Exactly solvable pieces for the spin-1/2 Heisenberg model on a partly triangle-decorated Shastry–Sutherland lattice, J = (2/3, −1, 2/3, 1/2)

Spins 1/2 sit on the infinite Shastry–Sutherland lattice with an extra site joined to both ends of each bond of one kind. Its 2D cell has twelve sites (A1 to A4, B1 to B8), and A2(0,1) is A2 shifted by (0,1) cells. Each cell's 26 bonds form four symmetry classes:
class 1, J₁ = 2/3: A1–A2, A1–A2(0,1), A1–A4, A1–A4(−1,0), A2–A3, A2–A3(−1,0), A3–A4, A3–A4(0,−1) (original bonds, making a connected net)
class 2, J₂ = −1: A1–B3(−1,0), A1–B8(0,1), A2–B1, A2–B4, A3–B2, A3–B5, A4–B6, A4–B7 (making three-site paths)
class 3, J₃ = 2/3: A1–B1, A1–B6, A2–B2(−1,0), A2–B8, A3–B4, A3–B7, A4–B3, A4–B5(0,1) (making three-site paths)
class 4, J₄ = 1/2: A1–A3(−1,1), A2–A4 (original bonds, making dimers)
H = Σ J Sᵢ·Sⱼ counts each bond once, with ħ = 1. Bound the ground-state energy per site, e.

Decimal bounds are rounded outwards (lower ones down, upper ones up). Gaps and percentages come from the printed numbers.

Let cₖ be the mean of ⟨S·S⟩ over class k. The classes have 2/3, 2/3, 2/3 and 1/6 bonds per site, so e = (4/9)c₁ − (2/3)c₂ + (4/9)c₃ + (1/12)c₄. An operator inequality on a small piece, averaged over its symmetry copies, constrains c₁, c₂, c₃ and c₄ in any state. Minimizing e under such constraints gives a lower bound. A piece's sites are numbered as listed, and a sum of spins shares its letter with its quantum number.

Single bonds allow −3/4 ≤ c₁, c₂, c₃, c₄ ≤ 1/4, so e ≥ −43/48, with the optimum c = (−3/4, 1/4, −3/4, −3/4).

Stars.
(a) On the four-arm star {A1, A2, A4, B1, B6}, K = S₂+S₃+S₄+S₅ and T = S₁+K give S₁·K = (1/2)T(T+1) − (1/2)K(K+1) − 3/8, with minimum −3/2 at (K, T) = (2, 3/2) (next −1 at (1, 1/2), then 0 at (0, 1/2)). Its bonds 1–2, 1–3 (class 1) and 1–4, 1–5 (class 3) give 2c₁ + 2c₃ ≥ −3/2, which the last optimum's −3 violates.
(b) The four-arm star {A1, A2, B1, B6, A3(−1,1)} has the levels of (a). Its bonds 1–2 (class 1), 1–3, 1–4 (class 3) and 1–5 (class 4) give c₁ + 2c₃ + c₄ ≥ −3/2, which the last optimum's −3 violates.
(c) On the six-arm star {A1, A2, A4, B1, B6, A2(0,1), A4(−1,0)}, K = S₂+…+S₇ and T = S₁+K give S₁·K = (1/2)T(T+1) − (1/2)K(K+1) − 3/8, with minimum −2 at (K, T) = (3, 5/2) (next −3/2 at (2, 3/2), then −1 at (1, 1/2)). Its bonds 1–2, 1–3, 1–6, 1–7 (class 1) and 1–4, 1–5 (class 3) give 4c₁ + 2c₃ ≥ −2, which the last optimum's −9/2 violates.
By c₂ ≤ 1/4, (a), (b) and (c), e = (2/3)(−c₂) + (7/72)(2c₁ + 2c₃) + (1/12)(c₁ + 2c₃ + c₄) + (1/24)(4c₁ + 2c₃) ≥ −1/6 − 7/48 − 1/8 − 1/12 = −25/48, now at c = (−1/4, 1/4, −1/2, −1/4).

Simplices.
(d) On the triangle {A1, A2, A4}, T = S₁+S₂+S₃ gives S₁·S₂ + S₁·S₃ + S₂·S₃ = (1/2)T(T+1) − 9/8, with minimum −3/4 at T = 1/2 (next 3/4 at 3/2). Its bonds 1–2, 1–3 (class 1) and 2–3 (class 4) give 2c₁ + c₄ ≥ −3/4, which the last optimum's −3/4 just meets.
They gain nothing, as c = (−1/4, 1/4, −1/2, −1/4) still satisfies both inequalities kept for these pieces. The other is c₁ + c₂ + c₃ ≥ −3/4, from equal weights on the triangle {A1, A2, B1}.

Complete multipartite pieces gain nothing, as c = (−1/4, 1/4, −1/2, −1/4) still satisfies both inequalities kept for these pieces: c₁ + c₂ + c₃ + c₄ ≥ −2, from equal weights on the square {A1, A2, A4, B1} (opposite corners first); and 4c₁ ≥ −2, from equal weights on the square {A1, A3, A2, A4} (opposite corners first).

Pieces with weighted inner bonds.
(e) On the 5-site piece {A1, B1, B6, A2, A4}, K = S₄+S₅, L = S₂+S₃+K and T = S₁+L give 2S₁·L + S₄·S₅ = T(T+1) − L(L+1) + (1/2)K(K+1) − 3/2, with minimum −11/4 at (K, L, T) = (0, 1, 1/2) and (1, 2, 3/2) (next −7/4 at (1, 1, 1/2)). Its bonds 1–4, 1–5 (class 1), 1–2, 1–3 (class 3) and 4–5 (class 4), counted with their weights, give 4c₁ + 4c₃ + c₄ ≥ −11/4, which the last optimum's −13/4 violates.
By c₂ ≤ 1/4, (a) and (e), e = (2/3)(−c₂) + (1/18)(2c₁ + 2c₃) + (1/12)(4c₁ + 4c₃ + c₄) ≥ −1/6 − 1/12 − 11/48 = −23/48, now at c = (−1/4, 1/4, −1/2, 1/4).

Trial states give upper bounds.
Put A2, A4, B1, B4, B6 and B7 down and A1, A3, B2, B3, B5 and B8 up in every cell. Then 8 of 8, 0 of 8, 8 of 8 and 0 of 2 bonds are antiparallel, so c = (−1/4, 1/4, −1/4, 1/4) and e ≤ −53/144 < −0.3680.
On each antiparallel bond, with i up and j down, now apply exp(−2iθ SˣᵢSʸⱼ), and write s = sin θ, u = cos θ. These gates commute, and a partner of spin S shortens a site's mean spin by u^(2S). Summing 2S over a site's partners gives m = 6 (A1, A2, A3, A4) and 1 (B1, B2, B3, B4, B5, B6, B7, B8). With g = uᵐ⁻¹, a gated bond's ⟨S·S⟩ is multiplied by gᵢgⱼ + s(gᵢ + gⱼ), and any other's by u^(2S) for each partner that its ends don't share:
  c₁ = −(1/4)u¹⁰ − (1/2)su⁵
  c₂ = (1/4)u⁵
  c₃ = −(1/4)u⁵ − (1/4)s − (1/4)su⁵
  c₄ = (1/4)u⁸
At s = 0.17, c ≈ (−0.29489, 0.23233, −0.31432, 0.22233) and e ≤ −0.4071.

Each row keeps the pieces above it, except in the last column. Gaps run from the exact fractions above to the −0.4071 of the gated state, relative to its magnitude.
pieces added | inequalities kept for these pieces (the strongest for each left side) | e ≥ | gap | e ≥ from these and single bonds
single bonds | 8 | −0.8959 | 120% | −0.8959
stars | 40 | −0.5209 | 28% | −0.5209
simplices | 2 | −0.5209 | 28% | −0.6320
complete multipartite pieces | 2 | −0.5209 | 28% | −0.7848
pieces with weighted inner bonds | 171 | −0.4792 | 18% | −0.4792
The last column also rests on:
  for simplices, e = (17/18)(−c₂) + (1/6)c₃ + (1/12)(2c₁ + c₄) + (5/18)(c₁ + c₂ + c₃) ≥ −17/72 − 1/8 − 1/16 − 5/24 = −91/144
  for complete multipartite pieces, e = (2/3)(−c₂) + (4/9)c₃ + (1/12)c₄ + (1/9)(4c₁) ≥ −1/6 − 1/3 − 1/16 − 2/9 = −113/144
  for pieces with weighted inner bonds, e = (2/3)(−c₂) + (1/36)(−c₄) + (1/9)(4c₁ + 4c₃ + c₄) ≥ −1/6 − 1/144 − 11/36 = −23/48
Of the inequalities kept in all rows together, 207 aren't printed above, as no bound in the table needs them.

So −0.4792 ≤ e ≤ −0.4071. The gated state leaves slack 0.0177 in c₂ ≤ 1/4, 0.2816 in (a) and 0.5355 in (e). Multiplied by 2/3, 1/18 and 1/12, that is 16%, 22% and 62% of the gap of 0.0721. With e ≤ −0.4071, single bonds and the lettered inequalities force c₁ ≥ −0.437; c₂ ≥ 0.141; c₃ ≤ −0.127; c₄ ≥ −0.705.

Varying J₁ alone also uses:
  2c₃ ≥ −1, from equal weights on the two-arm star {A1, B1, B6}
  −2c₁ − 2c₂ + c₃ ≥ −3/4, from weights 1 (2–3) and −2 (1–2, 1–3) on the triangle {A1, A2(0,1), B8(0,1)}
  8c₁ + c₄ ≥ −11/4, from weights 2 (1–2, 1–3, 1–4, 1–5) and 1 (4–5) on the 5-site piece {A1, A2(0,1), A4(−1,0), A2, A4}
  3c₁ + 4c₃ + 2c₄ ≥ −11/4, from weights 2 (1–2, 1–3, 1–4, 1–5) and 1 (4–5) on the 5-site piece {A1, B1, B6, A2(0,1), A3(−1,1)}
  8c₁ + 4c₃ + c₄ ≥ −15/4, from weights 2 (1–2, 1–3, 1–4, 1–5, 1–6, 1–7) and 1 (6–7) on the 7-site piece {A1, B1, B6, A2(0,1), A4(−1,0), A2, A4}
The bound is then a broken line:
J₁ | optimal c | e ≥
0 to 3/16 | (−1/8, 1/4, −1/2, −3/16) | −233/576 − (1/12)J₁
3/16 to 1/2 | (−3/20, 1/4, −1/2, −3/20) | −289/720 − (1/10)J₁
1/2 to 4/3 | (−1/4, 1/4, −1/2, 1/4) | −53/144 − (1/6)J₁
4/3 to 2 | (−3/8, 1/4, −1/4, 1/4) | −37/144 − (1/4)J₁